H₄³⁺ as an irregular planar cluster: a lower bound from the local energy, built term by term

An electron moves around these fixed nuclei, with positions (x, y, z) in bohr:
  1: charge 1 at (−3.7, 0.3, 0)
  2: charge 1 at (−0.4, −1.1, 0)
  3: charge 1 at (1.7, 1.9, 0)
  4: charge 1 at (2.3, −1.1, 0)
E is the ground-state energy. In atomic units, without the constant repulsion between the nuclei, H = −∇²/2 + V, where V is the sum over the nuclei of −(charge)/(distance from the nucleus). Write Δ for ∇².
A variational calculation with many Gaussians gives E ≈ −1.5144 (computed). The task is to prove a lower bound without a basis set.

Terms that are alike share a coefficient, and are written as sums:
  Σ is over all the nuclei
  Σ_A is over nucleus 1
  Σ_B is over nucleus 2
  Σ_C is over nucleus 3
  Σ_D is over nucleus 4
  Σ_K is over the pair (2, 4), 2.7 apart
  Σ_L is over the pair (3, 4), 3.1 apart
  Σ_M is over the pair (1, 2), 3.6 apart
  Σ_N is over the pair (2, 3), 3.7 apart
  Σ_T is over the triple (2, 3, 4)
Inside a sum, a, b and d are the electron's distances from the first, second and third nucleus. So |∇a| = 1 and Δa = 2/a, and c = ∇a·∇b is the cosine of the angle between the directions to the two nuclei. Also r² = x² + y² + z².

The local energy of φ = exp(−S) is
  W = Hφ/φ = V + ΔS/2 − |∇S|²/2.
For any state ψ, integration by parts gives ⟨ψ|H − W|ψ⟩ = ∫|∇ψ − ψ∇φ/φ|²/2 ≥ 0, so E ≥ inf W (Barta's inequality). Here S must be finite inside the region. It may have cusps, but no kink across a surface, which would add a delta function to W. W is concave in the coefficients of S, so optimizing them is a convex problem with one constraint for each configuration, and only a few constraints are active. Adding a multiple of f to S changes W at the rate Δf/2 − ∇S·∇f. It can raise the best bound by at most its coefficient times the sum of these rates, weighted by the active constraints' Lagrange multipliers. Limits are for ε → 0⁺. Where W diverges, the constraint is that its leading coefficient is not negative, and the rates are those of that coefficient. The rates use the printed coefficients. Multipliers and optimized values are only computed. The multipliers add up to 1, apart from those where W diverges, and negligible ones are left out. “Proved” means that W ≥ the bound was verified for all configurations by interval arithmetic on boxes, with 1/r as a coordinate far away, and with each pole bounded through its coefficient. Proved bounds are rounded down, and the gaps and their percentages come from the bounds and E as printed.

Start with S = α Σ_A(a) + β Σ_B(a) + γ Σ_C(a) + δ Σ_D(a), a product of orbitals on all the nuclei. W's poles at the nuclei must not be negative, so α ≥ 1, β ≥ 1, γ ≥ 1 and δ ≥ 1. But far away all the ∇a are parallel, so |∇S|² tends to at least 16, and the best bound is only −8. S needs each cusp only near its own nucleus.

Each new term comes from a scan of simple ones, with additive constants sized from the variational calculation. Every candidate in turn is added, with all the coefficients roughly optimized, and one is picked by how close its bound comes to the computed E, with a penalty for a long formula. The other candidates shown are sampled afterwards, favouring those that gain, but leaving out any that beat it or nearly tie. Pairs of the candidates shown are tried too, though some may be skipped. A pair is kept only if it looks clearly better than those tried that include the term picked and have no tiny coefficient. The search also tries dropping a term that it added earlier. These tries are reported only when they are adopted.

Round 1. About 300 candidates are tried for a term ηf, including these:
  f = ln(Σ(exp(−a))), for which, with m for the sum, ∇m = Σ((−exp(−a))∇a), Δm = Σ((1 − 2/a) exp(−a)) and Δf = Δm/m − |∇m|²/m².
  f = Σ_M((a − b)²), Δf = Σ_M(12 − 4a/b − 4b/a − 4c).
  f = z²/(2 + r²), Δf = 2/(2 + r²) − 14z²/(2 + r²)² + 8r²z²/(2 + r²)³.
  f = x²y²/(5 + r²)³, Δf = 2x²/(5 + r²)³ + 2y²/(5 + r²)³ − 66x²y²/(5 + r²)⁴ + 48r²x²y²/(5 + r²)⁵.
With all the coefficients optimized again:
  f | best η | bound
  ln(Σ(exp(−a))) | −0.98 | −1.59
  Σ_M((a − b)²) | −0.076 | −4.50
  z²/(2 + r²) | no gain (meaning under about 1% of what is left to gain)
  x²y²/(5 + r²)³ | no gain
Keep ln(Σ(exp(−a))), so that S = α Σ_A(a) + β Σ_B(a) + γ Σ_C(a) + δ Σ_D(a) + η ln(Σ(exp(−a))).
With η = −0.98, δ = 0.16, γ = 0.1, β = 0.15 and α = 0.08, E ≥ −1.594 is proved, which leaves a gap of 0.080 to the computed E.

Round 2. About 290 candidates are tried for a term ζf, including these:
  f = y²/(2 + r²)², Δf = 2/(2 + r²)² − 28y²/(2 + r²)³ + 24r²y²/(2 + r²)⁴.
  f = ln(0.5 Σ_A(exp(−0.8a)) + Σ_B(exp(−0.8a)) + Σ_C(exp(−0.8a)) + Σ_D(exp(−0.8a))).
  f = y²/(5 + r²)², Δf = 2/(5 + r²)² − 28y²/(5 + r²)³ + 24r²y²/(5 + r²)⁴.
  f = y²/(2 + r²), Δf = 2/(2 + r²) − 14y²/(2 + r²)² + 8r²y²/(2 + r²)³.
  f = ln(Σ(1/(0.5 + a)⁴)), for which, with m for the sum, ∇m = Σ((−4/(0.5 + a)⁵)∇a), Δm = Σ(20/(0.5 + a)⁶ − 8/(a(0.5 + a)⁵)) and Δf = Δm/m − |∇m|²/m².
  f = Σ_T(abd/(a + b + d)³).
With all the coefficients optimized again:
  f | best ζ | bound
  y²/(2 + r²)² | 0.076 | −1.589
  ln(0.5 Σ_A(exp(−0.8a)) + Σ_B(exp(−0.8a)) + Σ_C(exp(−0.8a)) + Σ_D(exp(−0.8a))) | −1.5 | −1.571
  y²/(5 + r²)² | 0.51 | −1.588
  y²/(2 + r²) | 0.041 | −1.588
  ln(Σ(1/(0.5 + a)⁴)) | 0.0048 | −1.591
  Σ_T(abd/(a + b + d)³) | −1.1 | −1.588
Keep ln(0.5 Σ_A(exp(−0.8a)) + Σ_B(exp(−0.8a)) + Σ_C(exp(−0.8a)) + Σ_D(exp(−0.8a))), so that S = α Σ_A(a) + β Σ_B(a) + γ Σ_C(a) + δ Σ_D(a) + η ln(Σ(exp(−a))) + ζ ln(0.5 Σ_A(exp(−0.8a)) + Σ_B(exp(−0.8a)) + Σ_C(exp(−0.8a)) + Σ_D(exp(−0.8a))).
With ζ = −1.5, η = 0.07, δ = 0.1, γ = 0.05, β = 0.09 and α = 0.05, E ≥ −1.574 is proved, which leaves a gap of 0.060.
At the optimum, the active constraints are:
  (1) (0.1, −0.4, 0.9), 1.2 from nucleus 2: multiplier 0.68
  (2) (−0.64, −1.64, 0), 0.59 from nucleus 2: multiplier 0.18
  (3) (2.8, −1.16, 0), 0.50 from nucleus 4: multiplier 0.14

Round 3. The term ln(Σ(exp(−a))) now adds little, as the others alone can reach −1.571.
Drop it, so that S = α Σ_A(a) + β Σ_B(a) + γ Σ_C(a) + δ Σ_D(a) + ζ ln(0.5 Σ_A(exp(−0.8a)) + Σ_B(exp(−0.8a)) + Σ_C(exp(−0.8a)) + Σ_D(exp(−0.8a))).
With ζ = −1.4, δ = 0.1, γ = 0.05, β = 0.1 and α = 0.05, E ≥ −1.573 is proved, which leaves a gap of 0.059.
At the optimum, the active constraints are:
  (1) (0.3, −0.3, 0.9), 1.4 from nucleus 2: multiplier 0.66
  (2) (−0.7, −1.6, 0), 0.58 from nucleus 2: multiplier 0.19
  (3) (2.8, −1.2, 0), 0.51 from nucleus 4: multiplier 0.15

Round 4. About 290 candidates are tried for a term ηf, including these:
  f = Σ_K(ln(a + b)), Δf = Σ_K(2/(a(a + b)) + 2/(b(a + b)) − 2(1 + c)/(a + b)²).
  f = x/(5 + r²)², Δf = 24r²x/(5 + r²)⁴ − 20x/(5 + r²)³.
  f = ln(Σ_A(exp(−a)) + 0.7 Σ_B(exp(−a)) + Σ_C(exp(−a)) + Σ_D(exp(−a))).
  f = x/(2 + r²)², Δf = 24r²x/(2 + r²)⁴ − 20x/(2 + r²)³.
With all the coefficients optimized again:
  f | rates at (1), (2), (3) | weighted sum | best η | bound
  Σ_K(ln(a + b)) | −0.041, −0.15, −0.25 | −0.093 | −0.16 | −1.559
  x/(5 + r²)² | −0.0076, 0.0069, 0.0072 | −0.0026 | no gain
  ln(Σ_A(exp(−a)) + 0.7 Σ_B(exp(−a)) + Σ_C(exp(−a)) + Σ_D(exp(−a))) | 0.22, −0.22, −0.46 | 0.034 | 0.53 | −1.558
  x/(2 + r²)² | −0.041, −0.0036, 0.021 | −0.025 | no gain
Keep ln(Σ_A(exp(−a)) + 0.7 Σ_B(exp(−a)) + Σ_C(exp(−a)) + Σ_D(exp(−a))), so that S = α Σ_A(a) + β Σ_B(a) + γ Σ_C(a) + δ Σ_D(a) + ζ ln(0.5 Σ_A(exp(−0.8a)) + Σ_B(exp(−0.8a)) + Σ_C(exp(−0.8a)) + Σ_D(exp(−0.8a))) + η ln(Σ_A(exp(−a)) + 0.7 Σ_B(exp(−a)) + Σ_C(exp(−a)) + Σ_D(exp(−a))).
With η = 0.5, ζ = −2.1, δ = 0.11, γ = 0.024, β = 0.04 and α = 0.066, E ≥ −1.56 is proved, which leaves a gap of 0.046.
At the optimum, the active constraints are:
  (1) (1.5, −0.5, 0.9), 1.3 from nucleus 4: multiplier 0.42
  (2) (−0.32, −0.48, 0.82), 1.0 from nucleus 2: multiplier 0.22
  (3) (2.97, −1.02, 0), 0.67 from nucleus 4: multiplier 0.18
  (4) (−0.57, −1.55, 0), 0.48 from nucleus 2: multiplier 0.14
  (5) (−1.8, 0.3, 0), 1.9 from nucleus 1: multiplier 0.04

Round 5. About 280 candidates are tried for a term κf, including these:
  f = Σ_D(ln(5 + a)), Δf = Σ_D(2/(a(5 + a)) − 1/(5 + a)²).
  f = Σ_N((a − b)⁴), Δf = Σ_N(8(a − b)³/a − 8(a − b)³/b + 24(1 − c)(a − b)²).
  f = Σ_L(b/(5 + a)), Δf = Σ_L(2/(b(5 + a)) − 2b/(a(5 + a)²) − 2c/(5 + a)² + 2b/(5 + a)³).
  f = Σ_M(1/(a² + b²)), Δf = Σ_M(−12/(a² + b²)² + 8a²/(a² + b²)³ + 8b²/(a² + b²)³ + 16abc/(a² + b²)³).
  f = Σ_D(a²/(5 + a)), Δf = Σ_D(6/(5 + a) − 6a/(5 + a)² + 2a²/(5 + a)³).
  f = Σ_N(1/(5 + ab)), Δf = Σ_N(−2a/(b(5 + ab)²) − 2b/(a(5 + ab)²) − 2c/(5 + ab)² + 2a²/(5 + ab)³ + 2b²/(5 + ab)³ + 4abc/(5 + ab)³).
With all the coefficients optimized again:
  f | rates at (1), (2), (3), (4), (5) | weighted sum | best κ | bound
  Σ_D(ln(5 + a)) | 0.017, −0.032, 0.017, −0.056, −0.064 | −0.0072 | −1.6 | −1.5493
  Σ_N((a − b)⁴) | 2.1, 83, 0.24, −350, 33 | −28 | no gain
  Σ_L(b/(5 + a)) | 0.024, −0.037, 0.022, −0.012, −0.058 | 0.0019 | no gain
  Σ_M(1/(a² + b²)) | 0.0026, −0.0037, 0.0083, −0.00099, −0.070 | −0.0012 | no gain
  Σ_D(a²/(5 + a)) | 0.17, −0.059, 0.18, −0.18, −0.35 | 0.052 | 0.23 | −1.5486
  Σ_N(1/(5 + ab)) | 0.0012, 0.013, 0.022, −0.022, 0.019 | 0.0050 | 0.23 | −1.5575
Keep Σ_D(a²/(5 + a)), so that S = α Σ_A(a) + β Σ_B(a) + γ Σ_C(a) + δ Σ_D(a) + ζ ln(0.5 Σ_A(exp(−0.8a)) + Σ_B(exp(−0.8a)) + Σ_C(exp(−0.8a)) + Σ_D(exp(−0.8a))) + η ln(Σ_A(exp(−a)) + 0.7 Σ_B(exp(−a)) + Σ_C(exp(−a)) + Σ_D(exp(−a))) + κ Σ_D(a²/(5 + a)).
With κ = 0.23, η = 0.6, ζ = −2.3, δ = 0.022, γ = −0.004, β = −0.022 and α = 0.126, E ≥ −1.55 is proved, which leaves a gap of 0.036.

So far, S = 0.126 Σ_A(a) − 0.022 Σ_B(a) − 0.004 Σ_C(a) + 0.022 Σ_D(a) − 2.3 ln(0.5 Σ_A(exp(−0.8a)) + Σ_B(exp(−0.8a)) + Σ_C(exp(−0.8a)) + Σ_D(exp(−0.8a))) + 0.6 ln(Σ_A(exp(−a)) + 0.7 Σ_B(exp(−a)) + Σ_C(exp(−a)) + Σ_D(exp(−a))) + 0.23 Σ_D(a²/(5 + a))
gives E ≥ −1.55. The gap is 2.4% of the binding energy, −E.

The search went further. Those steps are left out, as each gained little or was not proved, but they did lead to a better bound. The best one proved is E ≥ −1.548, which leaves a gap of 0.034, and comes from
  S = 0.128 Σ_A(a) − 0.023 Σ_B(a) + 0.007 Σ_C(a) + 0.03 Σ_D(a) − 2.3 ln(0.5 Σ_A(exp(−0.8a)) + Σ_B(exp(−0.8a)) + Σ_C(exp(−0.8a)) + Σ_D(exp(−0.8a))) + 0.6 ln(Σ_A(exp(−a)) + 0.7 Σ_B(exp(−a)) + Σ_C(exp(−a)) + Σ_D(exp(−a))) + 0.2 Σ_D(a²/(5 + a)) − 0.9(x³ − 3xy²)/(5 + r²)³.